Stark shift of pyrimidine-2-carbaldehyde at 2 kV/cm

Treat pyrimidine-2-carbaldehyde (SMILES O=Cc1ncccn1), with the dihedral N–C–C–O near 0°, as a rigid rotor with principal axes a, b and c, ignoring nuclear spin and any torsion or inversion (whose tunnelling can average away a component of a real dipole). Its calculated dipole (B3LYP/def2-SVPD) is 4.97 D along the a axis and 0.88 D along the b axis. With no angular momentum about the field, a state is a function of the field's direction n = (x, y, z) in the frame (a, b, c). In GHz, with its rounded rotational constants, a coupling of 0.5034 per D·kV/cm and L = −i n×∇ on the unit sphere,

H = 5.59 L_x² + 1.65 L_y² + 1.27 L_z² − 5x − 0.89y.

Bound its lowest eigenvalue E, and how well 2 kV/cm orients the dipole. All claims are about this model, not about experiment.

Bounds, including derived ones and any figure marked "at least", are rounded outwards (lower ones down, upper ones up), and the field term's minimum is rounded down. Gaps and percentages come from the printed bounds.

The field term alone gives E ≥ −5.07860. To use the kinetic energy, take Barta's bound E ≥ min Hψ/ψ with ψ = exp(k·n). The linear part of this local energy is (2.92k_x − 5)x + (6.86k_y − 0.89)y, when k_z = 0, and the rest is −5.59(n×k)_x² − 1.65(n×k)_y² − 1.27(n×k)_z². Cancelling the linear part, with k ≈ (1.71, 0.13, 0), proves E ≥ −4.94. The better choice k = (1, 0.1, 0) has

Hψ/ψ ≈ −2.08x − 0.204y − 0.0127x² + 0.254xy − 1.27y² − 1.7059z².

Add 1.706(x² + y² + z² − 1), which is zero, and complete the squares:

1.693(x + 0.075y − 0.6142)² + 0.4265(y − 0.05627)² + 0.0001z² − 2.3461.

Done in exact fractions, this gives E ≥ −2.347.

From above, k = (1.2, 0.1, 0) has |⟨n⟩| = coth 2|k| − 1/(2|k|) = 0.601093, with |k| = 1.20416, and energy (0.601093/1.20416)(1.46·1.2² + 3.43·0.1² − 5·1.2 − 0.89·0.1). Hence E ≤ −1.972.

For a convergent ladder, keep the spherical harmonics up to J, and within the rest replace the field term by its minimum, about −5.07860. That lowers H and leaves only shell J + 1 coupled; higher shells lie above 1.27(J + 2)(J + 3) − 5.07860. At J = 0 the coupled levels solve E = −5²/[3(−2.159 − E)] − 0.89²/[3(1.781 − E)], the rest of shell 1 lies at 2.161, and the bound is the least of all these.

J | lower | Ritz (upper) | gap/|E| | time
0 | −4.2 | 0 | 211% | 4 ms
1 | −2.16 | −1.79 | 19% | 5 ms
2 | −1.9915 | −1.9829 | 0.43% | 5 ms
3 | −1.989280 | −1.989196 | 0.0042% | 7 ms
4 | −1.9892664 | −1.9892660 | 2.0×10⁻⁵% | 8 ms
5 | −1.9892664 | −1.9892663 | 5.0×10⁻⁶% | 8 ms

So the exponentials miss E by 18% from below and 0.87% from above, and the ladder passes them at J = 1 and J = 2. Second-order perturbation theory, −(5²/2.92 + 0.89²/6.86)/3 = −2.892, is too low by at least 0.90. Harmonic libration about the field, with quanta 3.592 and 4.241, gives half their sum less 5.07860, or −1.162, too high by at least 0.82. Taken alone, the dipole along a gives [−1.9646, −1.9645] and the dipole along b gives [−0.038347, −0.038346]; their sum is too low by at least 0.013.

E is concave in the field, and its slope against the relative field is −√(5² + 0.89²)⟨cos⟩, for the angle between dipole and field. At 1.98 and 2.02 kV/cm it is at least −1.9585 and −2.02015, against at most −1.98926 midway. So (−1.9585 + 1.98926)/0.01 ≤ √(5² + 0.89²)⟨cos⟩ ≤ (−1.98926 + 2.02015)/0.01, and for pyrimidine-2-carbaldehyde ⟨cos⟩ lies in [0.6056, 0.6083]. The last Ritz state has ⟨n⟩ = (0.607, 0.056, 0), uncertified, for a dipole along (0.985, 0.175, 0). The next eigenvalue of this H, 2.92 above E without a field, lies in [3.657878, 3.657879] by the last row's matrices, which is 5.64714 to 5.64715 above it.

Gaps and ratios use the printed bounds unless stated. Intermediate decimals and uncertified values are each rounded from full precision. The comparisons with E use the table's best bounds, which are tighter than the worked exponentials'.